Stability against breakup of charges (−1, −2, +5, −1, −1) of masses (2, 2, 1.5, 1, 1) in a plane

Five point charges move in a continuous plane, with H = Σ pᵢ²/2mᵢ + Σᵢ<ⱼ qᵢqⱼ/rᵢⱼ and ħ = 1. Particles 1 to 5 have charges −1, −2, +5, −1, −1 and masses 2, 2, 1.5, 1, 1. E is the bottom of the spectrum, at zero total momentum, with identical particles symmetric in space. Labels such as 13 name groups of particles. Is there a bound state, and by how much?

All bounds are rounded outwards (lower ones down, upper ones up). Percentages come from the printed numbers and, except the first trial function's, are rounded down.

By the HVZ theorem the continuum starts at the lowest breakup into two fragments. A trial energy proves binding only against lower bounds on those. A fragment with no attraction counts as 0, and a pair with attraction −g/r and ν = 1/mᵢ + 1/mⱼ has −2g²/ν. Triples are bounded below by a verified local energy (Barta) or by their pairs, and quadruples by a splitting into triples. Upper bounds come from Gaussians or from their own breakups. Rounded outwards:
13: g = 5, ν = 7/6, energy [−42.858, −42.857]
23: g = 10, ν = 7/6, energy [−171.429, −171.428]
34, 35: g = 5, ν = 5/3, energy −30
123: [−195.920, −195.259], at least 13% below its pair 23
134, 135: [−67.210, −67.024], at least 56% below its pair 13
234, 235: [−186.630, −185.979], at least 8.4% below its pair 23
345: [−54.469, −54.344], at least 81% below its pair 34
1234, 1235: [−206.213, −203.737]
1345: [−86.342, −84.961]
2345: [−197.602, −195.434]

The breakups, up to symmetry, are:
fragments | their charges | energy
1234 + 5 | +1, −1 | [−206.213, −203.737]
2345 + 1 | +1, −1 | [−197.602, −195.434]
123 + 45 | +2, −2 | [−195.920, −195.259]
234 + 15 | +2, −2 | [−186.630, −185.979]
145 + 23 | −3, +3 | [−171.429, −171.428]
1345 + 2 | +2, −2 | [−86.342, −84.961]
134 + 25 | +3, −3 | [−67.210, −67.024]
345 + 12 | +3, −3 | [−54.469, −54.344]
245 + 13 | −4, +4 | [−42.858, −42.857]
124 + 35 | −4, +4 | −30
1245 + 3 | −5, +5 | 0
The lowest is 1234 + 5. If the lowest breakup has oppositely charged fragments, their 1/r tail binds them. Here every breakup is of that type. So the system is bound whatever a trial function gives.

A first trial function is exp(−Σ aᵢⱼrᵢⱼ²), with a₁₃ = 11, a₂₃ = 110, a₃₄ = a₃₅ = 2.1 and the rest zero. Its kinetic energy is Σaν ≈ (11 × 7/6 + 110 × 7/6 + 2 × 2.1 × 5/3) ≈ 148.2. Each ⟨1/r⟩ is √(2π/Ω), where Ω is the pair's resistance in a network of conductances aᵢⱼ: Ω₁₂ = 0.1000, Ω₁₃ = 0.09091, Ω₁₄ = Ω₁₅ = 0.5671, Ω₂₃ = 0.009091, Ω₂₄ = Ω₂₅ = 0.4853, Ω₃₄ = Ω₃₅ = 0.4762, Ω₄₅ = 0.9524. The potential energy is 2 × 7.927 − 5 × 8.314 + 2 × 3.329 − 10 × 26.29 + 4 × 3.598 − 10 × 3.632 + 2.569 ≈ −301.3. The total, about −153.1, is 26% short of −206.213.

Sums of such Gaussians, symmetrized and with every aᵢⱼ locally optimized as a random search adds terms, under a growing cap on their widths, give in ball arithmetic the upper bounds U. Margins are relative, and rounded down.
Gaussians | U | margin below −206.213 | below −203.737 (no proof) | seconds
1 | −160.5 | −22.2% | −21.3% | 0.03
4 | −199.1 | −3.45% | −2.28% | 0.2
12 | −206.0 | −0.104% | 1.11% | 0.7
35 | −207.740 | 0.740% | 1.96% | 2.0
100 | −208.083 | 0.906% | 2.13% | 5.3
300 | −208.137 | 0.933% | 2.15% | 24

U first passes −206.213 with 35 Gaussians. The system is bound, by at least 1.92. A separate splitting of H into triples gives E ≥ −213.62, so the binding energy is at most 9.89.

In the last trial state (⟨1/r⟩ is rounded so as to raise the energy, and ⟨r⟩ is uncertified):
pairs | qᵢqⱼ | ⟨1/r⟩ | ⟨r⟩ | ⟨r⟩ of the pair alone
12 | +2 | 11.825 | 0.151 | –
13 | −5 | 14.128 | 0.146 | 0.117
14, 15 | +1 | 5.2591 | 0.342 | –
23 | −10 | 33.840 | 0.0594 | 0.0583
24, 25 | +2 | 6.4432 | 0.311 | –
34, 35 | −5 | 7.0909 | 0.308 | 0.167
45 | +1 | 3.7397 | 0.458 | –